15 + 2 + 1 unequal charges on the sphere S⁴ with the inverse-cube repulsion 1/r³

18 classical particles lie on the unit sphere in ℝ⁵: 15 of kind A with charge q = 1, 2 of kind B with charge q = 2 and 1 of kind C with charge q = 3. A pair at chord distance r has the energy qq′ times 1/r³. Enclose the lowest total energy E₀.

Bounds are rounded outwards (lower ones down, upper ones up). Unless stated otherwise, gaps come from the printed bounds, and shares of the gap are rounded so that they add up.

With t = x·y = 1 − r²/2, two unit charges have f(t) = 1/(2 − 2t)^(3/2). The zonal polynomials of S⁴ are P₁ = t, P₂ = (5t² − 1)/4, P₃ = (7t³ − 3t)/4, P₄ = (21t⁴ − 14t² + 1)/8, … By the addition theorem, Σ_ij z_i z_j P_k(t_ij) ≥ 0 for any weights z.

First take z = q. Then any h = Σ c_k P_k ≤ f with c₁, c₂, … ≥ 0 gives E₀ ≥ [484c₀ − 32h(1)]/2, as Σq = 22 and Σq² = 32. That is the Delsarte–Yudin problem for M = 121/8 ≈ 15.125 equal particles. If their low multipoles vanished, a particle's partners would have Σ t^j = M⟨t^j⟩ − 1, with the uniform average ⟨t^j⟩, that is −1, 2.025, −1, 0.2964, … The best h of degree m touches f at the nodes t of their Gauss or Radau rule, with weights w, and proves 16 Σ w f. The table uses the unrounded t and w.
m | t (w) | f(t) | lower bound
1 | −0.071 (14.13) | 0.3191 | 72.1
2 | −1 (1.95), 0.078 (12.17) | 0.1250, 0.3994 | 81.70
3 | −0.620 (4.45), 0.181 (9.68) | 0.1715, 0.4773 | 86.11

A single h touches f at the same t for all pairs, whatever their charges. Instead give pairs of the kinds a and b their own h_ab = c_ab + Σ G_k[a, b] P_k ≤ f. If the matrices G_k are positive semidefinite, each multipole term T_k = ½ Σ_ij q_i q_j G_k[a_i, a_j] P_k(t_ij) is nonnegative, and E is a constant plus Σ_pairs qq′(f − h_ab) + Σ T_k. A certificate of degree 3, checked in interval arithmetic, is
h_AA = 0.5139 + 0.853 P₁ + 0.726 P₂ + 0.373 P₃
h_AB = 0.4895 + 0.74 P₁ + 0.56 P₂ + 0.237 P₃
h_AC = 0.4659 + 0.656 P₁ + 0.451 P₂ + 0.149 P₃
h_BB = 0.4615 + 0.644 P₁ + 0.432 P₂ + 0.151 P₃
h_BC = 0.4391 + 0.57 P₁ + 0.348 P₂ + 0.095 P₃
The lone C has no pair of its own, and G_k[C, C] = 0.505, 0.281, 0.06. The G_k pass an exact positivity test, with determinants 1.8×10⁻⁷, 1.6×10⁻⁸, 3.4×10⁻⁸. The constant is qq′c_ab for each pair, less ½q² Σ_k G_k[a, a] for each particle:
E₀ ≥ 105 × 0.5139 + 60 × 0.4895 + 45 × 0.4659 + 4 × 0.4615 + 12 × 0.4391 − 7.5 × 1.952 − 4 × 1.227 − 4.5 × 0.846 = 88.0552.

Semidefinite programs give the best certificates. The middle columns are the dual optimum's nearest shell with at least 0.05 partners, as t (partners), and are uncertified.
degree | A around A | A around B | A around C | B around B | B around C | lower bound | seconds
1 | −0.031 (14) | −0.077 (15) | −0.121 (15) | −0.125 (1) | −0.171 (2) | 72.3 | 0.1
2 | 0.143 (11.38) | 0.067 (14.12) | −0.006 (15) | −0.016 (0.86) | −0.096 (0.77) | 82.42 | 0.2
3 | 0.3 (8) | 0.157 (11.66) | 0.048 (14.26) | 0.0002 (1) | −0.106 (0.26) | 88.081 | 0.3
4 | 0.291 (8.47) | 0.168 (10.42) | 0.075 (11.77) | 0.024 (1) | −0.072 (1.46) | 88.126 | 0.3
7 | 0.291 (8.47) | 0.168 (10.42) | 0.075 (11.77) | 0.024 (1) | −0.072 (1.46) | 88.126 | 0.5
14 | 0.291 (8.47) | 0.168 (10.42) | 0.075 (11.77) | 0.024 (1) | −0.072 (1.46) | 88.126 | 0.8

The best of 800 numerical descents has its nearest pairs in these ranges (up to four in a row).
pairs | t (partners) | energy of all such pairs
A around A | 0.41 to 0.19 (7.47), 0.02 to −0.03 (0.53), −0.09 (0.27), −0.17 to −0.18 (0.4) | 44.7437
A around B | 0.26 to 0.15 (10), 0.09 (0.5), −0.32 (0.5), −0.56 to −0.64 (2.5) | 24.1033
A around C | 0.16 to 0.04 (11), −0.25 (1), −0.73 to −0.75 (3) | 16.2094
B around B | −0.24 (1) | 1.0227
B around C | −0.23 (1), −0.39 (1) | 2.8592
So 88.126 ≤ E₀ ≤ 88.939. Relative to the upper bound, the gap is 3.2% with a single h of degree 3, and with matrices 19% at degree 1, 7.3% at 2, 0.96% at 3, 0.91% at 4, 0.91% at 7 and 0.91% at 14.

From unrounded values, the last gap comes from f − h on AA pairs (44%), T₃ (18%), T₄ (14%), f − h on AB pairs (10%) and other terms, each no larger (14% in all). In the degree-14 certificate, the top eigenvectors of G₁, G₂, …, times the charges, weight a C 2.28, 1.77, 1.04, −0.98 times as much as an A, against the charge ratio 3.